Certified bond orders and charges of an acyclic C₁₁H₁₃ cation in the Pariser–Parr–Pople model

The neutral parent is C₁₁H₁₃, with the SMILES [CH2]C(=C)C(=C)C=C(C=C)C=C. Its 11 carbons, numbered in that order, have one π orbital each, and the 10 bonds are 1–2–3, 4–5, 6–7–8–9, 10–11, 2–4, 4–6 and 7–10. The Hamiltonian is H = −t Σ hᵢⱼ + U Σ nᵢ↑nᵢ↓ + Σ Vᵢⱼ(nᵢ − 1)(nⱼ − 1), where hᵢⱼ = Σσ (c†ᵢσ cⱼσ + h.c.) hops along a bond. Here t = 2.4 eV and U = 11.26 eV. The geometry is idealized as flat, with bonds of 1.4 Å and 120° angles; 1–2–4–5, 2–4–6–7, 4–6–7–8, 10–7–8–9 and 6–7–10–11 are trans. The last sum has each pair of atoms once. At r Å apart, Vᵢⱼ is Ohno's form U/√(1 + (Ur/14.4)²) rounded to 0.01 eV, which at the shortest distances gives 7.59 eV at 1.40 Å, 5.25 eV at 2.425 Å and 4.68 eV at 2.80 Å.

Consider the lowest state of this finite lattice model with 10 π electrons and total spin S = Sᶻ = 0, or the equal mixture if there are several. We bound its expectation values of 12 local operators X, such as h₁₀,₁₁, n₂, n₅↑n₅↓ and S₈·S₉. A bond's order is ⟨hᵢⱼ⟩/2.

Bounds are rounded outwards (lower ones down, upper ones up, after a tiny safety margin that can shift even round values). Ratios and percentages come from the printed numbers.

The Hückel levels are ±5.178, ±4.300, ±2.400 (twice), ±0.878 and 0 eV, so 10 free electrons close a shell below a gap of 0.878 eV. Atom by atom, the frontier orbitals are (0.10, 0.04, 0.10, −0.19, −0.53, 0.42, 0.35, −0.15, −0.40, −0.15, −0.40) at −0.878 eV and (0.71, 0, −0.71, 0, 0, 0, 0, 0, 0, 0, 0) at 0 eV. A Lanczos vector of spin 0 over 213,444 determinants shows that the lowest singlet has ⟨H⟩ ≤ −23.1882 eV, against −22.0373 eV for the best determinant found, a correlation energy of 1.1509 eV. So that singlet's ⟨X⟩ lies between the least and greatest values over all moments that obey its ceiling on ⟨H⟩, make ⟨A†B⟩ a positive semidefinite matrix, and have ⟨A†Z⟩ = 0 for Z = Σnᵢ − 10 and the total Sᶻ and S⁺. They are also invariant under spin rotations. A and B run over 1, cᵢσ, nᵢ, nᵢ↑nᵢ↓, cᵢ↑cᵢ↓ and the spins Sᵢ and the families below, together with adjoints, spin-rotated images and i ↔ j.

level | added | moments | ⟨H⟩ ≥ | room under the ceiling | room/correlation energy | seconds for all X
1 | nᵢ↓cᵢ↑ on the 11 atoms | 572 | −28.0448 | 4.8566 | 422% | 3.8
2 | c†ᵢσ cⱼσ′ and cᵢσ cⱼσ′ on the 10 bonds | 1166 | −25.1294 | 1.9412 | 169% | 25
3 | Sᶻᵢcⱼ↑ + S⁻ᵢcⱼ↓ on the 10 bonds | 1658 | −24.6749 | 1.4867 | 129% | 61
4 | stationarity conditions, ⟨[H, A†B]⟩ = 0, true of any eigenstate, for A and B of the form cᵢ↑ or nᵢ↓cᵢ↑ | 1868 | −24.6720 | 1.4838 | 129% | 120

Each end of each interval on ⟨X⟩ has its own verified certificate.

X | free electrons | level 1 | level 2 | level 3 | level 4 | trial state
h₁₂ | 1.325 | [−0.98, 2.01] | [−0.07, 1.94] | [0.100, 1.902] | [0.103, 1.889] | 1.254
h₂₃ | 1.325 | [−0.98, 2.01] | [−0.07, 1.94] | [0.108, 1.902] | [0.110, 1.888] | 1.210
h₂₄ | 0.691 | [−0.99, 1.91] | [−0.32, 1.60] | [−0.197, 1.512] | [−0.195, 1.510] | 0.678
h₄₅ | 1.609 | [−0.93, 2.01] | [0.06, 1.98] | [0.221, 1.953] | [0.224, 1.944] | 1.267
h₁₀,₁₁ | 1.784 | [−0.80, 2.01] | [0.29, 2.01] | [0.502, 2.000] | [0.506, 1.987] | 1.610
h₁₀,₁₁ − h₂₄ | 1.093 | [−1.82, 2.81] | [−0.70, 2.06] | [−0.460, 1.950] | [−0.458, 1.939] | 0.932
n₂ | 1.000 | [0.13, 1.84] | [0.38, 1.59] | [0.440, 1.523] | [0.665, 1.236] | 1.050
n₁₁ | 1.000 | [0.00, 1.83] | [0.17, 1.48] | [0.252, 1.398] | [0.523, 1.094] | 0.765
n₂↑n₂↓ | 0.250 | [−0.01, 0.86] | [−0.01, 0.64] | [0.002, 0.586] | [0.026, 0.431] | 0.230
n₅↑n₅↓ | 0.250 | [−0.01, 0.91] | [−0.01, 0.56] | [−0.001, 0.496] | [−0.001, 0.395] | 0.063
S₂·S₄ | −0.045 | [−0.69, 0.69] | [−0.49, 0.26] | [−0.383, 0.137] | [−0.382, 0.136] | −0.061
S₈·S₉ | −0.298 | [−0.75, 0.75] | [−0.69, 0.15] | [−0.664, 0.069] | [−0.661, 0.067] | −0.353

No level proves that bond 10–11 has a higher order than 2–4, that the interaction lowers ⟨n₅↑n₅↓⟩, that the interaction lowers ⟨S₈·S₉⟩, that atom 2 has a negative π charge or that atom 11 has a positive π charge, as in the trial state. Subtracting level 4's intervals of h₁₀,₁₁ and h₂₄ would give [−1.004, 2.182], 1.33 times as wide as bounding the difference itself. Stationarity narrows the intervals by 0.2% for h₂₄ up to 50% for n₁₁.

A worse trial state raises the ceiling. At level 3 the interval for h₂₄ then grows like this:

ceiling raised by | room | interval | width/√room
0 | 1.4867 | [−0.197, 1.512] | 1.4
1 | 2.4867 | [−0.494, 1.685] | 1.4
4 | 5.4867 | [−1.089, 1.942] | 1.3
20 | 21.4867 | [−2.001, 2.001] | 0.86

From the first row to the third, the width goes as the room to the power 0.44.